Weighted clusters for the transverse-field Ising model on the triangle-decorated lonsdaleite lattice, J = (1, 1, −0.5, 0.4), h = 0.8

Spins 1/2 with Pauli matrices X, Y, Z sit on the infinite lonsdaleite lattice with an extra site joined to both ends of every bond. Its 3D cell has twelve sites (A1 to A4, B1 to B6, C1, C2), and A4(−1,0,0) is A4 shifted by (−1,0,0) cells. Each cell's 24 bonds form four symmetry classes:
class 1, J₁ = 1: A1–A4, A1–A4(−1,0,0), A1–A4(0,1,0), A2–A3, A2–A3(−1,0,0), A2–A3(0,1,0) (original bonds, making sheets)
class 2, J₂ = 1: A1–B1, A1–B2, A1–B5, A2–B3, A2–B4, A2–B6, A3–B3, A3–B4(0,−1,0), A3–B6(1,0,0), A4–B1(0,−1,0), A4–B2, A4–B5(1,0,0) (making sheets)
class 3, J₃ = −0.5: A1–A2, A3–A4(0,0,1) (original bonds, making dimers)
class 4, J₄ = 0.4: A1–C1, A2–C1, A3–C2, A4–C2(0,0,−1) (making three-site paths)
H = Σ J ZᵢZⱼ − h Σ Xᵢ counts each bond once, with h = 0.8. Bound the ground-state energy per site, e.

Bounds are rounded outwards (lower ones down, upper ones up). Gaps and percentages come from the printed numbers.

Let z₁, z₂, z₃, z₄ be the means of ⟨ZZ⟩ over each class and x(A), x(B), x(C) those of ⟨X⟩ over each letter's sites. Then e = 0.5 z₁ + z₂ − (1/12)z₃ + (2/15)z₄ − (4/15)x(A) − 0.4 x(B) − (2/15)x(C). A site's X term anticommutes with its half of its bonds, of norm 3.45 at an A site, 1 at a B site and 0.4 at a C site. Their squares add, so e ≥ −(1/3)√(0.8² + 3.45²) − (1/2)√(0.8² + 1²) − (1/6)√(0.8² + 0.4²) ≥ −1.9699.

Any state bounds e from above. These repeat a unit along the given cell vectors, perhaps with commuting or disjoint gates on top, so that interval arithmetic can evaluate them on the infinite lattice.
optimized unit | repeated by | e ≤
twelve unentangled spins | (1,0,0) (0,1,0) (0,0,1) | −1.2000
twelve spins with 24 commuting gates exp(−iθSᶻSᶻ), one a bond, in local axes | (1,0,0) (0,1,0) (0,0,1) | −1.2063
one 13-site and one 11-site cluster | (1,2,0) (1,0,0) (0,0,1) | −1.2053
one 12-site cluster joined by two 4-site gates | (1,0,0) (0,1,0) (0,0,1) | −1.2081

For Anderson's cluster bound, spread one cell's total couplings, 6 for z₁, 12 for z₂, −1 for z₃, 1.6 for z₄, −3.2 for x(A), −4.8 for x(B) and −1.6 for x(C), over the matching terms in a cluster, to make an operator W. Averaged over its symmetry copies, ⟨W⟩ = 12e in the ground state, so e ≥ λ/12 for its lowest eigenvalue λ. The weights can be tuned, and other terms added with weights that cancel over equivalent places, since neither changes that average. These are five of 38 clusters tried with tuned weights, each the best trade-off of bound and simplicity in its size range, except IV, picked as a weaker contrast:
I, a class-4 bond with five of its seven neighbours: A1, C1, A2, B1, B5, A4(−1,0,0), A4(0,1,0)
II, A1 with its eight neighbours: A1, C1, A2, B1, B2, B5, A4, A4(−1,0,0), A4(0,1,0)
III, A1 with seven of its eight neighbours and three further sites: A1, A2, B1, B2, B5, A4, A4(−1,0,0), A4(0,1,0), C2(0,0,−1), C2(−1,0,−1), C2(0,1,−1)
IV, a class-4 bond with three of its seven neighbours and six further sites: A1, C1, A4, A4(−1,0,0), A4(0,1,0), A3(0,0,−1), A3(−1,0,−1), A3(0,1,−1), B3(0,0,−1), B4(0,0,−1), B6(0,0,−1)
V, a class-2 bond with its seven neighbours and four further sites: A1, B1, A4(0,1,0), C1, A2, B2, B5, A4, A4(−1,0,0), B3, B6, A3, A3(−1,0,0)

The table has certified lower bounds on e, with the number of free weights in brackets. The gap is from a row's best bound to the best trial state's energy, relative to that energy's magnitude, 1.2081.
cluster | sites | bonds by class | equal weights | tuned weights | added pair terms | added three-site terms | gap | seconds
I | 7 | 2+4+1+2 | −1.2385 | −1.2211 (4) | −1.2191 (8) | −1.2191 (12) | 0.91% | 0.4
II | 9 | 3+6+1+2 | −1.2409 | −1.2161 (4) | −1.2130 (8) | −1.2130 (12) | 0.41% | 0.5
III | 11 | 3+6+1+3 | −1.2341 | −1.2175 (3) | −1.2155 (5) | −1.2155 (7) | 0.61% | 2
IV | 11 | 3+3+3+1 | −1.8766 | −1.8715 (2) | −1.8668 (5) | −1.8668 (20) | 55% | 2
V | 13 | 5+10+1+2 | −1.2477 | −1.2145 (14) | not run | not run | 0.53% | 14
On II, tuned weights close 76% of the gap from −1.2409, added pair terms 9.5% and added three-site terms none. The 9 sites of II beat the 11 of IV by 0.6538.

Number the sites of II from 1 to 9. Each row's terms share its weight evenly.
for | terms | equal weight | mean in a ground state of that W | tuned weight
z₁ | 1–7, 1–8, 1–9 | 6 | −0.724 | 6
z₂ | 1–4, 1–5, 1–6 | 6 | −0.162 | 6.1
z₂ | 4–9, 5–7, 6–8 | 6 | −0.068 | 5.9
z₃ | 1–3 | −1 | 0.874 | −1
z₄ | 1–2 | 0.8 | −0.658 | 1.3
z₄ | 2–3 | 0.8 | −0.632 | 0.3
x(A) | 1 | −0.64 | 0.193 | −2.1
x(A) | 3 | −0.64 | 0.458 | −0.3
x(A) | 7, 8, 9 | −1.92 | 0.610 | −0.8
x(B) | 4, 5, 6 | −4.8 | 0.937 | −4.8
x(C) | 2 | −1.6 | 0.740 | −1.6
Equal weights let x(A) be 0.193 on site 1 but 0.610 on the equivalent site 7. Tuning gives these two terms the weights −2.1 and −0.27, and both means become 0.346 in a mixture of the tuned W's lowest states. With these rounded weights, interval Cholesky factorization proves W ≥ −14.5937, so e ≥ −1.2162. The table's −1.2161 comes from a separate certificate, with the weights tuned to seven decimals.

That optimum still tells apart operators that the lattice makes equivalent. Added terms equalize the set below, the best of up to four tried, using one of the four further free weights.
added terms | mean beforehand | weight
Y₁Y₄, Y₁Y₅, Y₁Y₆ | 0.092 | −0.7
Y₅Y₇, Y₆Y₈, Y₄Y₉ | 0.191 | 0.7
The eleven earlier weights are now 6, 6, 6, −1, 1.3, 0.3, −1.8, −0.3, −1.1, −4.8, −1.6. With this rounding, W ≥ −14.5589, so e ≥ −1.2133, a gain of 0.0029. The table's −1.2130 comes from a separate certificate, with all eight free weights tuned to seven decimals.

The best lower bound is the table's entry for II with added pair terms, whose certificate isn't printed. So −1.2130 ≤ e ≤ −1.2081, which is 0.0081 to 0.0130 below the unentangled state's −1.2000.
uncertified mean | optimum of cluster II | best trial state | difference × coefficient in e
z₁ | −0.8687 | −0.9057 | −0.0185
z₂ | −0.0422 | −0.0253 | 0.0169
z₃ | 0.8751 | 0.9055 | −0.0025
z₄ | −0.6375 | −0.6589 | −0.0029
x(A) | 0.3205 | 0.2735 | 0.0125
x(B) | 0.9840 | 0.9922 | −0.0033
x(C) | 0.7452 | 0.7264 | 0.0025
The last column adds up to 0.0047, which differs from cluster II's gap of 0.0049 owing to rounding.

Retuning cluster II, without added terms, at other values of h gives these bounds, beside some of its uncertified means:
h | e ≥ | x(A) | x(B) | x(C)
0.2 | −0.8239 | 0.09 | 1.00 | 0.25
0.4 | −0.9440 | 0.17 | 0.99 | 0.46
0.6 | −1.0752 | 0.26 | 0.98 | 0.62
1 | −1.3655 | 0.44 | 0.97 | 0.82
1.2 | −1.5226 | 0.52 | 0.96 | 0.88
1.6 | −1.8559 | 0.67 | 0.96 | 0.94
Used as a trial state at another h, the original ground state has energy e + (−(1/3)x(A) − 0.5 x(B) − (1/6)x(C))(h − 0.8), which can't be below that row's bound. Since e ≤ −1.2081, h = 1.2 gives (1/3)x(A) + 0.5 x(B) + (1/6)x(C) ≤ (−1.5226 + 1.2081)/(−0.4) ≤ 0.787 and h = 0.6 gives (1/3)x(A) + 0.5 x(B) + (1/6)x(C) ≥ (−1.0752 + 1.2081)/0.2 ≥ 0.664.